Raising a lower bound a few pairs of Majorana operators at a time: one C–O π bond and one N–O σ bond of the singlet [CH]ON with its C–O–N–H5 dihedral at 60°

The singlet CH₃NO (SMILES [CH]ON), turned about its O–N bond so that the dihedral C–O–N–H5 is 60° (from 36°). Bond lengths in Å: C–O 1.21; O–N 1.54. We keep 4 electrons in 4 localized RHF/6-31G orbitals, and freeze the other 20. Filled in the mean field: 1 = σ(O–N), 2 = π(C–O). Empty: 3 = π*(C–O), 4 = σ*(O–N).

Let a_p and b_p remove an up and a down electron from orbital p, and E_pq = a_p†a_q + b_p†b_q. Then H = Σ h_pq E_pq + ½ Σ (pq|rs) (E_pq E_rs − δ_qr E_ps) is defined by these rounded integrals, with h_pq = h_qp and (pq|rs) = (qp|rs) = (rs|pq). Any others are set to zero. That can drop small repulsion integrals, apart from their mean field, which we add to h. With that and the rounding, this H is only a model of the active space. Energies are in millihartree.
h11 = −2566, h22 = −2372, h33 = −1363, h44 = −1740, h12 = −2, h13 = −4, h14 = −388, h23 = 352, h34 = 4
(11|11) = 684, (11|22) = 548, (11|33) = 364, (11|44) = 633, (22|22) = 680, (22|33) = 471, (22|44) = 493, (33|33) = 576, (33|44) = 341, (44|44) = 650
(12|12) = 30, (13|13) = 9, (14|14) = 195, (23|23) = 109, (24|24) = 18, (34|34) = 8
(11|13) = 4, (11|14) = 71, (11|23) = −117, (22|14) = 169, (22|23) = −131, (33|14) = 88, (33|23) = 45, (44|13) = 3, (44|14) = 3, (44|23) = −100
(12|13) = −14, (12|24) = 21, (12|34) = −12, (13|24) = −11, (13|34) = 6, (14|23) = −57, (24|34) = −9

Number the spin orbitals so that c_p = a_p and c_(p+4) = b_p. Take the Majorana operators x_j = c_j† + c_j and w_j = c_j† − c_j, the second without its usual factor of i, to keep everything real. They all anticommute, and x_j† = x_j, w_j† = −w_j, x_j² = 1 and w_j² = −1. The occupation of spin orbital j is (1 − x_j w_j)/2. Then H is the average of this sum and its image under the exchange of up and down, j ↔ j + 4:
−4728 + 796 x1w1 + 2 x1w2 − x1w3 + 107.5 x1w4 − 2 w1x2 + w1x3 − 107.5 w1x4 + 598.5 x2w2 − 103.5 x2w3 + 103.5 w2x3 − 38 x3w3 − 4 x3w4 + 4 w3x4 + 58.5 x4w4 + 259 x1w1x2w2 − 51.5 x1w1x2w3 + 51.5 x1w1w2x3 + 177.5 x1w1x3w3 + 219 x1w1x4w4 + 171 x1w1x5w5 + 2 x1w3x5w5 + 35.5 x1w4x5w5 − 2 w1x3x5w5 − 35.5 w1x4x5w5 + 274 x1w1x6w6 − 58.5 x1w1x6w7 + 58.5 x1w1w6x7 + 182 x1w1x7w7 + 316.5 x1w1x8w8 + 74 x1x2w2w4 − 23 x1x2w3w4 + 22.5 x1w2x3w4 + 0.5 x1w2w3x4 + 7.5 x1w2x5w6 − 7 x1w3x5w6 − 15 x1w2w5x6 + 7 w1x3x5w6 + 10.5 x1w2x6w8 − 10.5 x1w2w6x8 − 6 x1w2x7w8 + 6 x1w2w7x8 + 41 x1x3w3w4 + 1.5 x1w3x4w4 + 2.25 x1w3x5w7 + 7 x1w3w5x6 − 4.5 x1w3w5x7 − 5.5 x1w3x6w8 + 5.5 x1w3w6x8 + 3 x1w3x7w8 − 3 x1w3w7x8 + 1.5 x1w3x8w8 + 48.75 x1w4x5w8 − 97.5 x1w4w5x8 + 84.5 x1w4x6w6 − 28.5 x1w4x6w7 + 28.5 x1w4w6x7 + 44 x1w4x7w7 + 1.5 x1w4x8w8 − 74 w1x2w2x4 + 0.5 w1x2x3w4 + 22.5 w1x2w3x4 + 7.5 w1x2w5x6 − 7 w1x3w5x6 − 10.5 w1x2x6w8 + 10.5 w1x2w6x8 + 6 w1x2x7w8 − 6 w1x2w7x8 − 23 w1w2x3x4 − 41 w1x3w3x4 − 1.5 w1x3x4w4 + 2.25 w1x3w5x7 + 5.5 w1x3x6w8 − 5.5 w1x3w6x8 − 3 w1x3x7w8 + 3 w1x3w7x8 − 1.5 w1x3x8w8 + 48.75 w1x4w5x8 − 84.5 w1x4x6w6 + 28.5 w1x4x6w7 − 28.5 w1x4w6x7 − 44 w1x4x7w7 − 1.5 w1x4x8w8 + 181 x2w2x3w3 + 237.5 x2w2x4w4 + 170 x2w2x6w6 − 65.5 x2w3x6w6 + 65.5 w2x3x6w6 + 235.5 x2w2x7w7 + 246.5 x2w2x8w8 − 45.5 x2w3x4w4 + 27.25 x2w3x6w7 − 54.5 x2w3w6x7 + 22.5 x2w3x7w7 − 50 x2w3x8w8 + 4.5 x2w4x6w8 − 9 x2w4w6x8 − 4.5 x2w4x7w8 + 4.5 x2w4w7x8 + 45.5 w2x3x4w4 + 27.25 w2x3w6x7 − 22.5 w2x3x7w7 + 50 w2x3x8w8 + 4.5 w2x4w6x8 + 4.5 w2x4x7w8 − 4.5 w2x4w7x8 + 166.5 x3w3x4w4 + 144 x3w3x7w7 + 170.5 x3w3x8w8 + 2 x3w4x7w8 − 4 x3w4w7x8 + 2 w3x4w7x8 + 162.5 x4w4x8w8

E₀ is the lowest energy of this finite-basis H for N↑ = 2 up and N↓ = 2 down electrons. ⟨H⟩ is linear in the moments, the expectation values of products of Majorana operators. As H is real, we can take the state to be real. Then products that are minus their own adjoint have moment zero, and so do those that change N↑ by an odd number. We also average the state over the exchange, so that images have the same moment. Minimizing ⟨H⟩ over all values of the moments that meet a chosen set of necessary conditions is a semidefinite program, and gives a lower bound (the moment or sum-of-squares hierarchy, or bootstrap).

The conditions that we impose are:
- Box bounds: every moment is within ±1.
- The square O†O has ⟨O†O⟩ ≥ 0 for every real combination O of the operators in a chosen basis, so that their moment matrix ⟨A†B⟩ is positive semidefinite. The basis can hold 1 and any product of two Majorana operators. The matrix has two blocks: mixed, for those that change N↑ by one, and same-spin, for the others. A moment enters the program when it first appears in H or in a condition, so a larger basis can bring new unknowns. So we test a candidate on the known part of its matrix, leaving out the operators whose products with it are new moments.
- Sum rules: ⟨(2N↑ − 4)P⟩ = ⟨(2N↓ − 4)P⟩ = 0 for every operator P that the basis can hold, where 2N↑ = 4 − x1w1 − x2w2 − x3w3 − x4w4 and 2N↓ = 4 − x5w5 − x6w6 − x7w7 − x8w8.

This H is small enough to diagonalize, so we do that first. To make a trial state, we take the main kets of the exact lowest state, and optimize and round their amplitudes. This trial state, which we don't normalize, gives an upper bound. Its kets give the occupations of the spin orbitals, whose creators stand in that order.
ψ = 500|11001100⟩ − 65|01010101⟩ − 47|10101010⟩ − 19|01011010⟩ − 19|10100101⟩ + 16|10101100⟩ + 16|11001010⟩ − 11|00111100⟩ − 11|11000011⟩ − 7|10010110⟩ − 7|01101001⟩ − 6|10011001⟩ + 6|00110011⟩ + 4|00111010⟩ + 4|10100011⟩
Its energy is U ≈ −6422.456, and its correlation energy, counted from its first ket, is 42. By the gap we mean U minus the lower bound, and by a gain or loss a rise or fall of the lower bound. We also use E₀ to judge our progress and decide when to stop.

We start with these operators in the basis:
Block same-spin: 1
The bound is then −8490.

At each step we look for single operators or small groups that would rule out the current minimizer, and shortlist them, mainly by cheap estimates that use ψ. We try each candidate by solving again, and keep the one that raises the bound most per operator. Those that we show or work through are picked afterwards: the winner, and a sample that favours large gains and violations. Choices are made before rounding, and ties or very near ties are broken arbitrarily. Gains, losses and computed bounds follow from the rounded gaps, so a very small gain or loss shows as zero. Moments, matrix entries, weights and other diagnostics are each rounded from unrounded values, so they can disagree in the last digits, or show as zero when small. Numbers are computed in floating point unless they are called proved. Proved bounds are rounded outwards, and the windows between them come from the printed numbers, as do percentages. By the minimizer we mean the optimal moments, taken near their analytic centre if they aren't unique.

Step 1. The gap is 2068. We try 14 candidates, and show 6.
The off-diagonal moments that lower the minimizer's energy most, relative to ψ, are ⟨x2w3⟩ = 1 (−0.06 in ψ; coefficient −103.5 in ⟨H⟩, counting every term with this moment), ⟨w2x3⟩ = −1 (0.06 in ψ; coefficient 103.5 in ⟨H⟩) and ⟨x1w4⟩ = −1 (0.00 in ψ; coefficient 107.5 in ⟨H⟩).
Gains from some candidates: x1w4, x2w3 and w5x8 → 233; x1w4 and w5x8 → 156; x1w4, w5x8 and w6x7 → 233; w1x4, x5w8 and x6w7 → 233; x2w2, x5w8 and x6w7 → 175; x2x7, x2w7 and w3x7 → 162.
A larger group can help where its members can't. So when progress is slow, we may also add many of a block's operators at once, and repeatedly drop those that the certificate needs least. Of the groups along the way that are small enough for one step (never over 14) and keep over 15% of the gain that the pruning starts with, we take the one that gains most per operator. Blocks that lack fewer than four operators are left out. A dash means that the operators added gain too little to be worth pruning, or that pruning left no such group. In blocks same-spin and mixed the pruning starts from only 40 of the missing operators.
block | missing operators | gain from all | group left by pruning | its gain | per operator
same-spin | 56 | 2050 | x1w1, x1w4, w2x3, x5w5, x6w6 | 719 | 144
mixed | 64 | 1820 | x1w7, w1x7, w1w7, x2w7, x2w8, w2x5, w2x7, w2w7, w2x8, w2w8, x3w7 | 857 | 78
We keep x1w1, x1w4, w2x3, x5w5 and x6w6.

In tables, O combines the new operators, and perhaps some already in the basis, so that its square has a negative average at the minimizer.

Steps 2 to 11, showing only what we keep:
step | gap | add | O | ⟨O†O⟩ | in ψ | gain
2 | 1349 | x2w2 | x2w2 + x6w6 + 1 | −2.9 | 1.1 | 235
3 | 1114 | w5x8 | x1w1 − x2w2 + w5x8 | −2.8 | 1.1 | 146
4 | 968 | x7w7 | x7w7 − 0.8 w2x3 − 0.8 | −1.4 | 0.68 | 125
5 | 843 | x2w3 | x1w4 − x2w3 − w5x8 | −2.9 | 2.3 | 134
6 | 709 | w1x4 | w1x4 − w2x3 + w5x8 | −2.9 | 2.3 | 82
7 | 627 | w1w4 | x1w4 + 0.7 w1w4 − 0.7 w5x8 | −0.78 | 0.28 | 116
8 | 511 | w6x7 | w6x7 + 0.9 x1w4 + 0.6 w1w4 − 0.6 x2w3 | −1.3 | 1.1 | 69
9 | 442 | x2x3 | w1w4 − x2x3 − 0.6 w1x4 + 0.6 x2w3 | −1.6 | 0.29 | 76
10 | 366 | x5w8 | x5w8 + 0.7 x1w4 − 0.7 x2w3 | −0.85 | 1.5 | 55
11 | 311 | x3w3 | x3w3 + x7w7 − 1.4 | −0.79 | 0.47 | 43

The dual solution is a certificate: it writes ⟨H⟩ as the bound plus nonnegative terms, such as weighted squares. A term's slack is its value in ψ, so the slacks add up to the gap and show where the bound, or ψ, falls short. In a tight certificate, an operator's square can therefore have a large weight only if the operator nearly annihilates ψ. A certificate's split into squares isn't unique, so squares that we quote in different places can come from different splits.

Step 12. The gap is 267.7. We try 31 candidates, and show 8.
Terms with most slack, taking at most one from each block: 27(1 + ⟨x2w3x6w7⟩) has 22; 15(1 − ⟨x1w2w5x6⟩) has 15; 11(1 + ⟨x1w2x6w8⟩) has 10.
(a) The minimizer has ⟨x1w3⟩ = 1 (0.00 in ψ; coefficient −1 in ⟨H⟩), ⟨w1x3⟩ = −1 (0.00 in ψ; coefficient 1 in ⟨H⟩), ⟨x1x2w2w3⟩ = 1 (0.00 in ψ; coefficient 0 in ⟨H⟩), ⟨x2w2⟩ = −0.96, ⟨x1w3w5x7⟩ = 1 and ⟨w1x3x6w6⟩ = −1. For O = x1w3 − x2w2 − w5x7 − 1,
⟨O†O⟩ = 4 − 2⟨x1x2w2w3⟩ − 2⟨x1w3w5x7⟩ − 2⟨x1w3⟩ + 2⟨w1x3x6w6⟩ + 2⟨x2w2⟩ + 2⟨w1x3⟩ = 4.00 (diagonal) − 11.92 (cross terms) = −7.92, against 2.0 in ψ.
Adding x1w3 and w5x7 would bring in 7 new moments, and constrain ⟨x1w3w5x7⟩, ⟨x1w3x5w5⟩, ⟨w1x3x5w5⟩, ⟨x1w3⟩ and 7 more, whose box-bound terms have slack 4 + 1 + 1 + 1 + 6 = 13. They gain 11.6, and separately they gain 6.1 and 6.1.
(b) The minimizer has ⟨x2w3x6w7⟩ = −1 (−0.18 in ψ; coefficient 27.25 in ⟨H⟩) and ⟨x3w3⟩ = 0.96. For O = x2w3 − 0.7 x2x3 + 0.7 x6w7,
⟨O†O⟩ = 1.98 − 1.4⟨x3w3⟩ + 1.4⟨x2w3x6w7⟩ = 1.98 − 1.34 − 1.40 = −0.76, against 0.36 in ψ.
Adding x6w7 would constrain ⟨x2w3x6w7⟩, whose box-bound term has slack 22. It gains 21.1.
Gains from other candidates: x1w3 → 6.1; w1x3 → 16.6; w1x3, x5w7 and x8w8 → 22.6; x3x4 → 11.2; w3x4 → 7.2; w1x6, w1w6 and x2x5 → 10.3.
We keep x6w7.

Step 13. The gap is 246.6. We try 31 candidates, and show 12.
(a) The minimizer has ⟨x1w2w5x6⟩ = 1 (−0.01 in ψ; coefficient −15 in ⟨H⟩) and ⟨x1w1⟩ = −0.95. For O = x1w5 + 0.7 w1w5 + 0.7 w2x6,
⟨O†O⟩ = 1.98 + 1.4⟨x1w1⟩ − 1.4⟨x1w2w5x6⟩ = 1.98 − 1.33 − 1.40 = −0.75, against 0.64 in ψ.
Adding x1w5, w1w5 and w2x6 would constrain ⟨x1w2w5x6⟩, whose box-bound term has slack 15. They gain 10.4.
(b) The minimizer has ⟨w1x3x6w6⟩ = −1 (0.00 in ψ; coefficient 0 in ⟨H⟩), ⟨w1x3x7w7⟩ = −1 (0.00 in ψ; coefficient 0 in ⟨H⟩) and ⟨x2w2x3w3⟩ = −1. For O = w1x3 + x6w6 + x7w7,
⟨O†O⟩ = 3 + 2⟨w1x3x6w6⟩ + 2⟨w1x3x7w7⟩ + 2⟨x2w2x3w3⟩ = 3.00 − 2.00 − 2.00 − 2.00 = −3.00, against 1.0 in ψ.
Adding w1x3 would bring in 4 new moments, and constrain ⟨x3w4⟩, ⟨w1x2⟩, ⟨w1x3x5w5⟩, ⟨w1x3⟩ and 3 more, whose box-bound terms have slack 4 + 2 + 1 + 1 + 2 = 10. It gains 16.7.
Gains from other candidates: x1x2 → 5.9; x1w3 → 6.1; x1w3 and w5x7 → 11.6; w1w2 → 7.4; w1w3 → 13.7; w3x4 → 7.1; x5x7 → 13.5; x5w7 → 6.1; w5w7 → 13.5; w7w8 → 9.9.
We keep w1x3. The new certificate has w1x3 in the square of w1w4 − 0.94 w1x4 − 0.5 x2x3 − 0.29 w1x3 + …, with weight 14.

Step 14. The gap is 229.9. We try 48 candidates, and show 6.
Off the diagonal, the energy is lowered most by ⟨x1w2w5x6⟩ = 1 (−0.01 in ψ; coefficient −15 in ⟨H⟩), ⟨x1w2x6w8⟩ = −1 (0.00 in ψ; coefficient 10.5 in ⟨H⟩) and ⟨x1w2w6x8⟩ = 1 (0.00 in ψ; coefficient −10.5 in ⟨H⟩).
Gains from some candidates: x1w3 → 5.8; x5w6 and w5x6 → 13.6; x5w6 and w7x8 → 4.2; x5w7 → 6.3; w6x8 → 1.5; x1x6, w1x6 and w2w5 → 10.3.
We again add many operators at once and prune them. In block mixed the pruning starts from only 40 of the missing operators.
block | missing operators | gain from all | group left by pruning | its gain | per operator
same-spin | 39 | 211.9 | x1w2, w1x2, x2w4, w2x4, w2w4, x4w4, x5w6, w5x6, x6w8, x7w8, w7x8, x8w8 | 146.3 | 12.2
mixed | 64 | 225.0 | x1x5, x1w8, x2x6, w2x6, w2w6, w2x7, w2w7, x3w7 | 30.7 | 3.8
We keep x1w2, w1x2, x2w4, w2x4, w2w4, x4w4, x5w6, w5x6, x6w8, x7w8, w7x8 and x8w8.

Step 15. The gap is 83.6. We try 29 candidates, and show 11.
Terms with most slack: the square of x2x3 − 0.65 x2w3 + 0.58 x2w2 + 1.09 + … with weight 122 has 9; 7.0(1 − ⟨x1w3x5w6⟩) has 7; 7.0(1 + ⟨x1w3w5x6⟩) has 7.
(a) The minimizer has ⟨x3w4w7x8⟩ = 1 (0.00 in ψ; coefficient −4 in ⟨H⟩), ⟨w3x4w7x8⟩ = −1 (0.00 in ψ; coefficient 2 in ⟨H⟩) and ⟨x3w3x4w4⟩ = 0.77. For O = w3x4 − 0.9 x7w8 + 0.9 w7x8,
⟨O†O⟩ = 2.62 − 1.8⟨x3w4w7x8⟩ + 1.8⟨w3x4w7x8⟩ − 1.62⟨x3w3x4w4⟩ = 2.62 − 1.80 − 1.80 − 1.25 = −2.23, against 1.1 in ψ.
Adding w3x4 would constrain ⟨x3w4w7x8⟩ and ⟨w3x4w7x8⟩, whose box-bound terms have slack 4 + 2 = 6. It gains 3.4.
(b) The minimizer has ⟨x1w3x5w5⟩ = −1 (0.00 in ψ; coefficient 2 in ⟨H⟩), ⟨x1w3x8w8⟩ = −1 (0.00 in ψ; coefficient 1.5 in ⟨H⟩) and ⟨x1w1x4w4⟩ = −1.00. For O = x1w1 + x4w4 + x5w7,
⟨O†O⟩ = 3 + 2⟨x1w1x4w4⟩ + 2⟨x1w3x5w5⟩ + 2⟨x1w3x8w8⟩ = 3.00 − 2.00 − 2.00 − 2.00 = −3.00, against 1.0 in ψ.
Adding x5w7 would bring in 4 new moments, and constrain ⟨x1w3x5w6⟩, ⟨x1w3w5x6⟩, ⟨x1w3x6w8⟩, ⟨x1w3w6x8⟩ and 5 more, whose box-bound terms have slack 7 + 7 + 5 + 5 + 8 = 32. It gains 29.9.
Gains from other candidates: x1w3 → 24.5; x1x4 and w2w3 → 1.7; w1w3 → 3.5; x2x4 → 2.3; x3w4 and w3x4 → 7.7; x5x6 → 1.1; w5w6 → 1.1; w7w8 → 1.1; x3x8, x3w8 and w4w7 → 2.7.
We keep x5w7.

Step 16. The gap is 53.7. We try 29 candidates, and show 9.
Terms with most slack: the square of w2w4 − 0.66 w2x4 + 0.57 x1w2 − 0.57 w1x2 + … with weight 17 has 10; 5.5(1 − ⟨w1x3w6x8⟩) has 5.
(a) The minimizer has ⟨x3w4w7x8⟩ = 1 (0.00 in ψ; coefficient −4 in ⟨H⟩) and ⟨x4w4⟩ = 0.95. For O = w3w8 − 0.7 w3x8 + 0.7 x4x7,
⟨O†O⟩ = 1.98 − 1.4⟨x4w4⟩ − 1.4⟨x3w4w7x8⟩ = 1.98 − 1.33 − 1.40 = −0.75, against 0.64 in ψ.
Adding w3x8, w3w8 and x4x7 would constrain ⟨x3w4w7x8⟩, whose box-bound term has slack 4. They gain 2.7.
(b) The minimizer has ⟨w1x3w6x8⟩ = 1 (0.03 in ψ; coefficient −5.5 in ⟨H⟩), ⟨x1w1x3w3⟩ = −0.77 and ⟨x1w3w6x8⟩ = 0.23. For O = w2x4 − 0.9 w5x7 − 0.6 w2w4 − 0.6 x5w7,
⟨O†O⟩ = 2.53 − 1.8⟨w1x3w6x8⟩ − 1.2⟨x4w4⟩ − 1.2⟨x1w3w6x8⟩ + 1.08⟨x1w1x3w3⟩ = 2.53 − 1.80 − 1.14 − 0.28 − 0.83 = −1.52, against 0.34 in ψ.
Adding w5x7 would constrain ⟨w1x3w6x8⟩ and ⟨w1x3w5x7⟩, whose box-bound terms have slack 5 + 2 = 7. It gains 7.8.
Gains from other candidates: x1w3 → 7.6; w1w2 → 0.0; x3w4 → 7.0; w3x4 → 5.4; x5x7 → 1.8; w6x8 → 7.1; w7w8 → 0.9.
We keep w5x7.

Step 17. The gap is 45.9. We try 29 candidates, and show 11.
(a) The minimizer has ⟨x3w4w7x8⟩ = 1 (0.00 in ψ; coefficient −4 in ⟨H⟩) and ⟨x4w4⟩ = 0.95. For O = x3x8 − 0.7 x3w8 + 0.7 w4w7,
⟨O†O⟩ = 1.98 − 1.4⟨x4w4⟩ − 1.4⟨x3w4w7x8⟩ = 1.98 − 1.33 − 1.40 = −0.75, against 0.64 in ψ.
Adding x3x8, x3w8 and w4w7 would constrain ⟨x3w4w7x8⟩, whose box-bound term has slack 4.0. They gain 2.7.
(b) The minimizer has ⟨x1w3x7w8⟩ = −1 (0.00 in ψ; coefficient 3 in ⟨H⟩), ⟨x1w3w7x8⟩ = 1 (0.00 in ψ; coefficient −3 in ⟨H⟩) and ⟨x3w3x4w4⟩ = 0.82. For O = x1w3 + 0.9 x7w8 − 0.9 w7x8,
⟨O†O⟩ = 2.62 + 1.8⟨x1w3x7w8⟩ − 1.8⟨x1w3w7x8⟩ − 1.62⟨x3w3x4w4⟩ = 2.62 − 1.80 − 1.80 − 1.33 = −2.31, against 1.1 in ψ.
Adding x1w3 would constrain ⟨x1w3x7w8⟩, ⟨x1w3w7x8⟩ and ⟨x1w3x5w7⟩, whose box-bound terms have slack 3.0 + 3.0 + 2.2 = 8.2. It gains 7.6.
Gains from other candidates: x1x3 → 4.5; x1w3, x3w4 and w3x4 → 15.7; w1w3 → 3.2; x3w4 → 7.0; x3w4 and w3x4 → 13.0; x5x6 → 0.4; x6x8 → 0.1; w6w8 → 0.1; w3x8, w3w8 and x4x7 → 2.7.
We keep x1w3.

Step 18. The gap is 38.3. We try 29 candidates, and show 8.
Terms with most slack: the square of w2w4 − 0.67 w2x4 − 0.44 w5x6 + 0.44 x5w6 + … with weight 17 has 12; 4.5(1 + ⟨w2x4w6x8⟩) has 4.4; 4.0(1 − ⟨x3w4w7x8⟩) has 4.0.
Off the diagonal, the energy is lowered most by ⟨x2w3w6x7⟩ = 0.32 (0.18 in ψ; coefficient −54.5 in ⟨H⟩), ⟨x1w2x5w6⟩ = −1.00 (0.01 in ψ; coefficient 7.5 in ⟨H⟩), ⟨w1x2w5x6⟩ = −0.97 (0.01 in ψ; coefficient 7.5 in ⟨H⟩) and ⟨w2x4w6x8⟩ = −1 (−0.02 in ψ; coefficient 4.5 in ⟨H⟩).
add | O | ⟨O†O⟩ | in ψ | gain
x1x2 | x1w2 + 0.7 x1x2 + 0.7 x5w6 | −0.73 | 0.62 | 0.0
x1x3 | w1x3 + 0.7 x1x3 + 0.7 w5x7 | −0.69 | 0.63 | 6.7
w1w2 | x1w2 + 0.7 w1w2 + 0.7 x5w6 | −0.75 | 0.64 | 0.0
x3w4 | x3w4 + x7w8 − w7x8 | −2.9 | 1.1 | 4.0
x3w4, w3x4 | x3w4 − w3x4 + x7w8 − w7x8 | −7.7 | 0.27 | 8.1
w3x4 | w3x4 − x7w8 + w7x8 | −2.9 | 1.1 | 4.1
x7x8 | x7w8 − 0.9 x1w3 − 0.9 w1x3 − 0.9 x7x8 | −0.15 | 0.17 | 0.0
w2x8, w2w8, x4w6 | w2x8 − 0.7 w2w8 + 0.7 x4w6 | −0.75 | 0.60 | 3.1
We keep x1x3. To see why x1x3 and w1x3 go together, note that x1x3|11001100⟩ = −w1x3|11001100⟩. So this ket of ψ is annihilated by x1x3 + w1x3. Its square averages to 0.075 in ψ, against 1.0 for x1x3 alone. The new certificate has x1x3 in the square of w2w4 − 0.75 w2x4 + 0.72 x1x3 + 0.49 w1x3 + …, with weight 20.

Step 19. The gap is 31.6. We try 28 candidates, and show 8.
(a) The minimizer has ⟨w2x4w6x8⟩ = −1 (−0.02 in ψ; coefficient 4.5 in ⟨H⟩) and ⟨x4w4⟩ = 0.95. For O = w2x8 − 0.7 w2w8 + 0.7 x4w6,
⟨O†O⟩ = 1.98 − 1.4⟨x4w4⟩ + 1.4⟨w2x4w6x8⟩ = 1.98 − 1.33 − 1.40 = −0.75, against 0.60 in ψ.
Adding w2x8, w2w8 and x4w6 gains 3.0.
(b) The minimizer has ⟨x3w4x7w8⟩ = −1 (0.00 in ψ; coefficient 2 in ⟨H⟩), ⟨x3w4w7x8⟩ = 1 (0.00 in ψ; coefficient −4 in ⟨H⟩) and ⟨x3w3x4w4⟩ = 0.90. For O = x3w4 + x7w8 − w7x8,
⟨O†O⟩ = 3 + 2⟨x3w4x7w8⟩ − 2⟨x3w4w7x8⟩ − 2⟨x3w3x4w4⟩ = 3.00 − 2.00 − 2.00 − 1.80 = −2.80, against 1.1 in ψ.
Adding x3w4 gains 3.9.
Gains from other candidates: w1w3 → 0.1; w3x4 → 4.0; x3w4 and w3x4 → 8.1; x5x6 → 0.0; x5x7 → 0.2; w6x8 → 3.8.
We keep w3x4.

If a square averages to −v at the minimizer, forcing it up to zero should raise the bound by about kv²/2, where k is its stiffness. A new operator often gains more than that, since it allows other squares too. One extra solve gives the stiffness of every square: 1/k = gᵀ(∇²Φ)⁻¹g, where g is the gradient of that average with respect to the independent moments, and Φ = −μ Σ log det is the interior-point solver's barrier, summed over the blocks and scalar inequalities, at the central path's point with μ = gap/200. These estimates can be a poor guide, so we leave them out at steps where box bounds account for much of the gap.

Step 20. The gap is 27.57. We try 28 candidates, and show 10.
(a) The minimizer has ⟨x3w4x7w8⟩ = −1 (0.00 in ψ; coefficient 2 in ⟨H⟩), ⟨x3w4w7x8⟩ = 0.92 (0.00 in ψ; coefficient −4 in ⟨H⟩) and ⟨x3w3x4w4⟩ = 0.92. For O = x3w4 − w3x4 + x7w8,
⟨O†O⟩ = 3 − 2⟨x3w3x4w4⟩ + 2⟨x3w4x7w8⟩ − 2⟨x3w4w7x8⟩ = 3.00 − 1.84 − 2.00 − 1.84 = −2.68, against 1.1 in ψ.
Adding x3w4 would give the enlarged matrix the lowest eigenvalue −1.2, whose eigenvector's square has stiffness 17, which suggests a gain of 12. It gains 4.04.
(b) The minimizer has ⟨w2x4w6x8⟩ = −1 (−0.02 in ψ; coefficient 4.5 in ⟨H⟩) and ⟨x4w4⟩ = 0.95. For O = w2x8 − 0.7 w2w8 + 0.7 x4w6,
⟨O†O⟩ = 1.98 − 1.4⟨x4w4⟩ + 1.4⟨w2x4w6x8⟩ = 1.98 − 1.33 − 1.40 = −0.75, against 0.60 in ψ.
Adding w2x8, w2w8 and x4w6 would give eigenvalue −0.38 and stiffness 280, so we expect 20. They gain 3.06.
Gains from other candidates: x1x2 → 0.01; w1w3 → 0.09; w3w4 → 1.43; x6x8 → 0.16; w6x8 → 3.80; x7x8 → 1.22; w7w8 → 1.13; w2w6, x4x8 and x4w8 → 3.06.
We keep x3w4.

Step 21. The gap is 23.53. We try 27 candidates, and show 8.
Off the diagonal, the energy is lowered most by ⟨x2w3w6x7⟩ = 0.33 (0.18 in ψ; coefficient −54.5 in ⟨H⟩), ⟨x1w4w5x8⟩ = 0.30 (0.25 in ψ; coefficient −97.5 in ⟨H⟩) and ⟨w2x4w6x8⟩ = −1 (−0.02 in ψ; coefficient 4.5 in ⟨H⟩).
add | lowest eigenvector of the enlarged matrix | eigenvalue −v | eigenvector's square in ψ | k | kv²/2 | gain
w3w4 | 0.5 w3w4 − 0.5 w3x4 − 0.5 x3w4 − 0.3 w7x8 + … | −0.60 | 0.65 | 0.54 | 0.10 | 0.00
x5x6 | 0.5 x5x6 + 0.4 w5x6 + 0.3 x5w6 + 0.3 x3w4 + … | −0.21 | 0.85 | 0.52 | 0.01 | 0.00
x5x7 | 0.6 x5x7 + 0.5 w5x7 − 0.5 w2x4 − 0.4 x2w4 + … | −0.069 | 0.060 | 55 | 0.13 | 0.21
w6x8 | 0.6 w2x4 + 0.6 w6x8 + 0.3 x6w8 − 0.3 w2w4 + … | −0.57 | 0.15 | 28 | 4.5 | 3.76
w7w8 | 0.5 w7w8 − 0.5 w7x8 − 0.5 x7w8 − 0.3 w3x4 + … | −0.60 | 0.65 | 0.54 | 0.10 | 0.00
w2w6, x4x8, w4x8 | 0.7 x4x8 + 0.5 w2w6 − 0.5 w4x8 | −0.38 | 0.32 | 330 | 24 | 3.05
w2x8, w2w8, x4w6 | 0.7 w2x8 + 0.5 x4w6 − 0.5 w2w8 | −0.38 | 0.32 | 330 | 24 | 3.05
w2x8, x4w6, w4w6 | 0.7 x4w6 + 0.5 w2x8 − 0.5 w4w6 | −0.38 | 0.32 | 330 | 24 | 3.05
We keep w6x8. The new certificate has w6x8 in the square of w2w4 − 0.9 w2x4 + 0.53 w1x3 − 0.32 w6x8 + …, with weight 7.7, and its cross terms with w6x8 supply all of the coefficient 4.5 of ⟨w2x4w6x8⟩ in ⟨H⟩.

Step 22. The gap is 19.77. We try 41 candidates, and show 4.
Terms with most slack: the square of x2x3 + 0.6 w2x3 + 0.57 x2w2 + 1.09 + … with weight 124 has 9.
Gains from some candidates: x2x4 → 0.30; w3w4 → 0.01; w5w7 → 0.01; w1x6, x2x5 and x2w5 → 0.00.
We again add many operators at once and prune them. In block mixed the pruning starts from only 40 of the missing operators.
block | missing operators | gain from all | group left by pruning | its gain | per operator
same-spin | 20 | 1.76 | w5w7, w5w8, w6w7, w6w8 | 1.59 | 0.40
mixed | 64 | 16.94 | x2w7, w2x7, w2w7, x3x6 | 4.51 | 1.13
We keep x2w7, w2x7, w2w7 and x3x6.

With 40 operators added, the bound is −6437.72 and the gap is 15.26. We stop here to keep the program small.

Gains from completing one block: same-spin → 2.64; mixed → 12.43.
Putting every allowed operator into the basis would leave a gap of 1.298.

To see which of the first 18 choices still matter, we take each out of the final basis in turn:
operators | gain when added | loss if removed now
x1w1, x1w4, w2x3, x5w5, x6w6 | 719 | 150.5
x2w2 | 235 | 0.00
w5x8 | 146 | 43.3
x7w7 | 125 | 0.00
x2w3 | 134 | 37.9
w1x4 | 82 | 64.2
w1w4 | 116 | 155.8
w6x7 | 69 | 25.6
x2x3 | 76 | 48.9
x5w8 | 55 | 37.2
x3w3 | 43 | 0.00
x6w7 | 21.1 | 23.5
w1x3 | 16.7 | 2.62
x1w2, w1x2, x2w4, w2x4, w2w4, x4w4, x5w6, w5x6, x6w8, x7w8, w7x8, x8w8 | 146.3 | 166.9
x5w7 | 29.9 | 2.43
w5x7 | 7.8 | 2.23
x1w3 | 7.6 | 3.92
x1x3 | 6.7 | 7.24

The sum-of-squares certificate for the conditions that we chose, rounded to rational numbers and verified in exact arithmetic, proves E₀ ≥ −6437.72. These are some of its main squares:
weight | operator | slack
287 | w1w4 + 0.69 x1w4 − 0.37 w1x4 + 0.29 + … | 1.8
121 | x2x3 + 0.6 x6w6 + 0.54 x5w5 + 0.79 + … | 4.2
78 | w2w7 − 0.51 w2x7 + 0.5 x2w7 + 0.24 x3x6 | 1.1
36 | x4w4 + x8w8 + 0.88 x1w1 + 0.88 x5w5 + … | 0.2
26 | w2w4 + 0.55 x1x3 − 0.54 w2x4 + 0.51 x2w4 + … | 5.1
5.8 | x1x3 + 0.56 x1w2 − 0.54 w1x2 − 0.53 x1w3 + … | 0.7
Note that w1w4|11001100⟩ = −x1w4|11001100⟩. So this ket of ψ is annihilated by w1w4 + x1w4. Its square averages to 0.075 in ψ, against 1.0 for w1w4 alone.
Note that x6w6|11001100⟩ = −|11001100⟩. So this ket of ψ is annihilated by x6w6 + 1. Its square averages to 0.048 in ψ, against 1.0 for x6w6 alone.
Note that w2w7|11001100⟩ = w2x7|11001100⟩. So this ket of ψ is annihilated by w2w7 − w2x7. Its square averages to 0.047 in ψ, against 1.0 for w2w7 alone.

With the trial state, we have proved −6437.72 ≤ E₀ ≤ −6422.45, a window of 15.27, or 36% of ψ's correlation energy. Our earlier diagonalization gave E₀ ≈ −6422.57, so the lower bound is off by 15.15 and the upper by 0.12.